Two-mode Rabi model with a Kerr term: can a converged truncation be trusted?

A doublet (σz = ±1, σ₊ = σ₋† = |↑⟩⟨↓|) couples to untruncated oscillators a and b. In units of a's quantum,
H = a†a + b†b + 6σz + 0.0002a†²a² + 0.96(ab + a†b†)(σ₊ + σ₋).
Among the states that H connects to |0,1,↓⟩ (no quanta in a, one in b), the lowest level seems to settle when a few are kept. Is that plateau the sector's ground energy?

Bounds are rounded outwards (lower ones down, upper ones up). Gaps and percentages come from the printed numbers, and the percentage for the plateau is rounded up.

abσ₊ annihilates |0,1,↓⟩, and a†b†σ₊ and a†b†σ₋ alternately generate |0,1,↓⟩, |1,2,↑⟩, |2,3,↓⟩, |3,4,↑⟩, |4,5,↓⟩, …. In this chain d(n) = ⟨n|H|n⟩ and β(n) = ⟨n−1|H|n⟩², counting sites from 0.
|2j,2j+1,↓⟩: d(2j) = 2j + (2j+1) − 6 + 0.0002(2j)(2j−1) = 0.0008j² + 3.9996j − 5, β(2j) = 0.9216(2j+1)(2j).
|2j+1,2j+2,↑⟩: d(2j+1) = (2j+1) + (2j+2) + 6 + 0.0002(2j+1)(2j) = 0.0008j² + 4.0004j + 9, β(2j+1) = 0.9216(2j+2)(2j+1).
Thus d = −5, 9, −0.9996, 13.0012, 3.0024, 17.004, 7.006, 21.0084, … and β = 0, 1.8432, 5.5296, 11.0592, 18.432, 27.648, 38.7072, 51.6096, ….

Cut after sites 1, 2, 3, 4, 6 and 8, the chain gives the upper bounds −5.1304417, −5.1438918, −5.1464794, −5.1469305, −5.1470505 and −5.1470569.

Further along, a flat wave of alternating sign has about this energy:
n | (d(n) + d(n+1))/2 | β(n+1) | β(n+2) | mean d minus both √β
2 | 6.0008 | 11.0592 | 18.432 | −1.62
4 | 10.0032 | 27.648 | 38.7072 | −1.48
10 | 22.02 | 121.6512 | 143.7696 | −1.00
20 | 42.08 | 425.7792 | 466.3296 | −0.149
40 | 82.32 | 1586.9952 | 1664.4096 | 1.69
100 | 204 | 9494.3232 | 9682.3296 | 8.16
200 | 410 | 37418.8032 | 37791.1296 | 22.2
400 | 834 | 148563.7632 | 149304.7296 | 62.2

For any weight q > 0, a link can lower the energy by at most qψ(n)² + (β/q)ψ(n−1)², by a completed square. So H ≥ diag R, with R(n) = d(n) − q(n) − β(n+1)/q(n+1) and q(0) = 0. The weights q(2j) = 0.9(2j+1) and q(2j+1) = 2j+2 give, for n ≥ 1,
R(2j) = 0.0008j² + 3.9996j − 5 − 0.9(2j+1) − 0.9216(2j+1) = 0.0008j² + 0.3564j − 6.8216,
R(2j+1) = 0.0008j² + 4.0004j + 9 − (2j+2) − 1.024(2j+2) = 0.0008j² − 0.0476j + 4.952.
So the lowest energy is E ≥ R(2) = −6.4644.

Now keep up to 10 sites exact. Beyond site 9, R(n) ≥ R(10) = −5.0196 ≥ x = −5.14707, so there the pivots of H − x, eliminated inwards by p(n) = d(n) − x − β(n+1)/p(n+1), are at least q(n). From q(10) = 9.9, rounding down:
p(9): 30.16147 − 101.376/9.9 → 19.92147
p(8): 16.15827 − 82.944/19.92147 → 11.99472
p(7): 26.15547 − 66.3552/11.99472 → 20.62343
p(6): 12.15307 − 51.6096/20.62343 → 9.65059
p(5): 22.15107 − 38.7072/9.65059 → 18.1402
p(4): 8.14947 − 27.648/18.1402 → 6.62534
p(3): 18.14827 − 18.432/6.62534 → 15.36622
p(2): 4.14747 − 11.0592/15.36622 → 3.42776
p(1): 14.14707 − 5.5296/3.42776 → 12.53388
p(0): 0.14707 − 1.8432/12.53388 → 0.00001
All are positive, so E ≥ −5.14707. Each row below is a separate certificate, whose pivots keep more digits than the worked ones. With S = d(0) − E ≈ 0.147:
last site kept | lower (pivots) | upper (chain cut there) | gap/S | time
1 | −6.47 (tail) | −5.13 | 9.1 | 4 ms
2 | −6.11 (tail) | −5.14 | 6.6 | 3 ms
4 | −5.75 (tail) | −5.14 | 4.1 | 4 ms
5 | −5.75 (tail) | −5.14 | 4.1 | 4 ms
7 | −5.39 (tail) | −5.14 | 1.7 | 5 ms
9 | −5.14705753 | −5.14705727 | 1.8e-6 | 4 ms
(tail): set by the least R further out.

So the plateau is the lowest level, to within 0.0005% of S. The last trial state peaks on site 0, |0,1,↓⟩, with ⟨a†a⟩ ≈ 0.0236, ⟨b†b⟩ ≈ 1.02 and ⟨σz⟩ ≈ −0.976 (uncertified). The first bound is short by 896% of S.